How heavy must a charge −0.4 be to bind to a one-electron ion of nuclear charge 15/17?

In atomic units and in the continuum, two distinguishable particles around a fixed centre 3 have H = p₁²/2 + p₂²/(2m) − 15/(17r₁₃) − 6/(17r₂₃) + 0.4/r₁₂. Bound m*, the infimum of the masses m for which H has a level below its continuum.

Final and intermediate bounds are rounded outwards (lower ones down, upper ones up), with their coefficients rounded in the safe direction. Gaps come from the printed bounds.

1. Projection. For m ≤ 75/16 the threshold is −225/578, and states with particle 1 outside e^(−15r/17) have at least −225/2312 − 18m/289 ≥ −225/578. With P the projector on that orbital, 1/r₁₂ ≥ P/√(r² + 1.97²), where r = r₂₃, by Cauchy–Schwarz and ⟨r₁₃²⟩ = 289/75 ≤ 1.97². So nothing binds unless particle 2 binds in −W, with rW = 0.4(15/17 − u/√(1 + u²)) and u = r/1.97. W is positive only for u < 15/8.

2. Hardy. Nothing binds if r²W ≤ 1/(8m). The slope of u²/√(1 + u²) is u(u² + 2)/(1 + u²)^(3/2), which rises until u = √2 and then stays above 1. The maximum of (15/17)u − u²/√(1 + u²) lies at or below u = 0.59, since 0.59·2.3481/1.3481^(3/2) ≥ 15/17. There it equals u²/(1 + u²)^(3/2), which increases up to √2. So it's at most 0.59²/1.3481^(3/2) ≤ 0.223, and m* ≥ 1/(8·0.4·1.97·0.223) ≥ 0.711.

3. Bargmann. Binding needs 2m∫rW₊dr > 1. The integral is 0.4·1.97·[(15/17)u − √(1 + u²)] between 0 and 15/8, or 1773/4250, so m* ≥ 1/(2·(1773/4250)) = 2125/1773 ≥ 1.198.

4. Glaser, Grosse, Martin and Thirring. Binding needs 6m²∫r³W₊²dr ≥ 1. Here ∫u(15/17 − u/√(1 + u²))₊²du = (257/289)·(15/8)² − (15/17)·((15/8)·(17/8) − ln(4)) − ln(17/8) ≤ 0.0802, so m* ≥ 1/(0.4·1.97·√(6·0.0802)) ≥ 1.829.

5. Binding at m = 3.4. The two atoms now lie at −225/578 and −18/85, and E is the bottom of H's spectrum. Any state's mean energy bounds E from above. Put r₁₂ = x + y, r₁₃ = x + z, r₂₃ = y + z, with volume r₁₂r₁₃r₂₃ dx dy dz. For the weight exp(−αx − βy − γz), let Π = αβγ. In units of 1/Π³, the overlap (the integral of 1) is 2(α + β + γ)(αβ + αγ + βγ) − 4Π, and the integral of 1/r₁₂ is 2α²β² + (α + β + γ)Π. By parts, ψ = e^(−F) has ⟨p²⟩ = ⟨∇²F⟩/2. Between two exponentials with exponents a, b and a′, b′ at a particle, its p² gives (a + b)(a′ + b′) − (ab′ + a′b)(1 − cos θ), with θ the angle there, and the integral of 1 − cos θ₁ is 4α²(β + γ). Take ψ = φ + χ/3, with φ = exp(2r₁₂ − 7r₁₃ − 11r₂₃) and χ = exp(−8r₁₃ − 3r₂₃).
φ² has (α, β, γ) = (10, 18, 36), Π = 6480 and overlap 2·64·1188 − 4·6480 = 126144. 1/r₁₂ gives 2·180² + 414720 = 479520, 1/r₁₃ gives 2·360² + 414720 = 673920 and 1/r₂₃ gives 2·648² + 414720 = 1254528.
Then p₁² gives −2·479520 + 7·673920 = 3758400 and p₂² gives −2·479520 + 11·1254528 = 12840768. The kinetic energy is (1/2)·3758400 + (5/34)·12840768 = 64048320/17 and the net attraction is −0.4·479520 + (15/17)·673920 + (6/17)·1254528 = 14375232/17.
φχ has (α, β, γ) = (13, 12, 29), Π = 4524 and overlap 2·54·881 − 4·4524 = 77052. 1/r₁₂ gives 2·156² + 244296 = 292968, 1/r₁₃ gives 2·377² + 244296 = 528554 and 1/r₂₃ gives 2·348² + 244296 = 486504. The three 1 − cos θ give 27716, 24192 and 84100.
Then p₁² gives 40·77052 + 16·27716 = 3525536 and p₂² gives 27·77052 + 6·24192 = 2225556. The kinetic energy is (1/2)·3525536 + (5/34)·2225556 = 35530946/17 and the net attraction is −0.4·292968 + (15/17)·528554 + (6/17)·486504 = 44275758/85.
χ² has (α, β, γ) = (16, 6, 22), Π = 2112 and overlap 2·44·580 − 4·2112 = 42592. 1/r₁₂ gives 2·96² + 92928 = 111360, 1/r₁₃ gives 2·352² + 92928 = 340736 and 1/r₂₃ gives 2·132² + 92928 = 127776.
Then p₁² gives 8·340736 = 2725888 and p₂² gives 3·127776 = 383328. The kinetic energy is (1/2)·2725888 + (5/34)·383328 = 24128368/17 and the net attraction is −0.4·111360 + (15/17)·340736 + (6/17)·127776 = 5120448/17.
Relative to φ², the other two have the weights (2/3)·(540/377)³ ≈ 1.959142 and (1/9)·(135/44)³ ≈ 3.209229. The sums are about 413787.3 for the norm, 12417170 for the kinetic energy and 2832731 for the attraction.
Multiplying the exponents by λ gives ⟨H⟩ ≤ 30.0086λ² − 6.84586λ. At λ ≈ 0.1141, E ≤ −6.84586²/(4·30.0086) ≤ −0.39043. That is below −225/578.

Result: 1.829 ≤ m* ≤ 3.4. Relative to the mass at which the two atoms are degenerate, 25/4, the gaps are 43.0% (Hardy), 35.2% (Bargmann) and 25.1% (squared potential).

Second case. Two distinguishable particles around a fixed centre 3 have H = p₁²/2 + p₂²/(2m) − 15/(17r₁₃) − 15/(34r₂₃) + 1/(2r₁₂).

1. Projection. For m ≤ 3 the threshold is −225/578, and states with particle 1 outside e^(−15r/17) have at least −225/2312 − 225m/2312 ≥ −225/578. With P the projector on that orbital, 1/r₁₂ ≥ P/√(r² + 1.97²), where r = r₂₃, by Cauchy–Schwarz and ⟨r₁₃²⟩ = 289/75 ≤ 1.97². So nothing binds unless particle 2 binds in −W, with rW = (1/2)(15/17 − u/√(1 + u²)) and u = r/1.97. W is positive only for u < 15/8.

2. Hardy. Nothing binds if r²W ≤ 1/(8m). The maximum of (15/17)u − u²/√(1 + u²) lies at or below u = 0.59, since 0.59·2.3481/1.3481^(3/2) ≥ 15/17. There it equals u²/(1 + u²)^(3/2), which increases up to √2. So it's at most 0.59²/1.3481^(3/2) ≤ 0.223, and m* ≥ 1/(8·(1/2)·1.97·0.223) ≥ 0.569.

3. Bargmann. Binding needs 2m∫rW₊dr > 1. The integral is (1/2)·1.97·[(15/17)u − √(1 + u²)] between 0 and 15/8, or 1773/3400, so m* ≥ 1/(2·(1773/3400)) = 1700/1773 ≥ 0.958.

4. Glaser, Grosse, Martin and Thirring. Binding needs 6m²∫r³W₊²dr ≥ 1. Here ∫u(15/17 − u/√(1 + u²))₊²du = (257/289)·(15/8)² − (15/17)·((15/8)·(17/8) − ln(4)) − ln(17/8) ≤ 0.0802, so m* ≥ 1/((1/2)·1.97·√(6·0.0802)) ≥ 1.463.

5. Binding at m = 2.6. The two atoms now lie at −225/578 and −585/2312, and E is the bottom of H's spectrum. Take ψ = φ + χ/4, with φ = exp(2r₁₂ − 6r₁₃ − 9r₂₃) and χ = exp(−7r₁₃ − 2r₂₃).
φ² has (α, β, γ) = (8, 14, 30), Π = 3360 and overlap 2·52·772 − 4·3360 = 66848. 1/r₁₂ gives 2·112² + 174720 = 199808, 1/r₁₃ gives 2·240² + 174720 = 289920 and 1/r₂₃ gives 2·420² + 174720 = 527520.
Then p₁² gives −2·199808 + 6·289920 = 1339904 and p₂² gives −2·199808 + 9·527520 = 4348064. The kinetic energy is (1/2)·1339904 + (5/26)·4348064 = 19579536/13 and the net attraction is −(1/2)·199808 + (15/17)·289920 + (15/34)·527520 = 6606832/17.
φχ has (α, β, γ) = (11, 9, 24), Π = 2376 and overlap 2·44·579 − 4·2376 = 41448. 1/r₁₂ gives 2·99² + 104544 = 124146, 1/r₁₃ gives 2·264² + 104544 = 243936 and 1/r₂₃ gives 2·216² + 104544 = 197856. The three 1 − cos θ give 15972, 11340 and 46080.
Then p₁² gives 28·41448 + 14·15972 = 1384152 and p₂² gives 14·41448 + 4·11340 = 625632. The kinetic energy is (1/2)·1384152 + (5/26)·625632 = 10561068/13 and the net attraction is −(1/2)·124146 + (15/17)·243936 + (15/34)·197856 = 4087719/17.
χ² has (α, β, γ) = (14, 4, 18), Π = 1008 and overlap 2·36·380 − 4·1008 = 23328. 1/r₁₂ gives 2·56² + 36288 = 42560, 1/r₁₃ gives 2·252² + 36288 = 163296 and 1/r₂₃ gives 2·72² + 36288 = 46656.
Then p₁² gives 7·163296 = 1143072 and p₂² gives 2·46656 = 93312. The kinetic energy is (1/2)·1143072 + (5/26)·93312 = 7663248/13 and the net attraction is −(1/2)·42560 + (15/17)·163296 + (15/34)·46656 = 2437600/17.
Relative to φ², the other two have the weights (1/2)·(140/99)³ ≈ 1.4139971 and (1/16)·(10/3)³ = 125/54. The sums are about 179455.4 for the norm, 4019374 for the kinetic energy and 1060556 for the attraction.
Multiplying the exponents by λ gives ⟨H⟩ ≤ 22.3977λ² − 5.90985λ. At λ ≈ 0.1319, E ≤ −5.90985²/(4·22.3977) ≤ −0.38984. That is below −225/578.

Result: 1.463 ≤ m* ≤ 2.6. Relative to the mass at which the two atoms are degenerate, 4, the gaps are 50.8% (Hardy), 41.05% (Bargmann) and 28.4% (squared potential).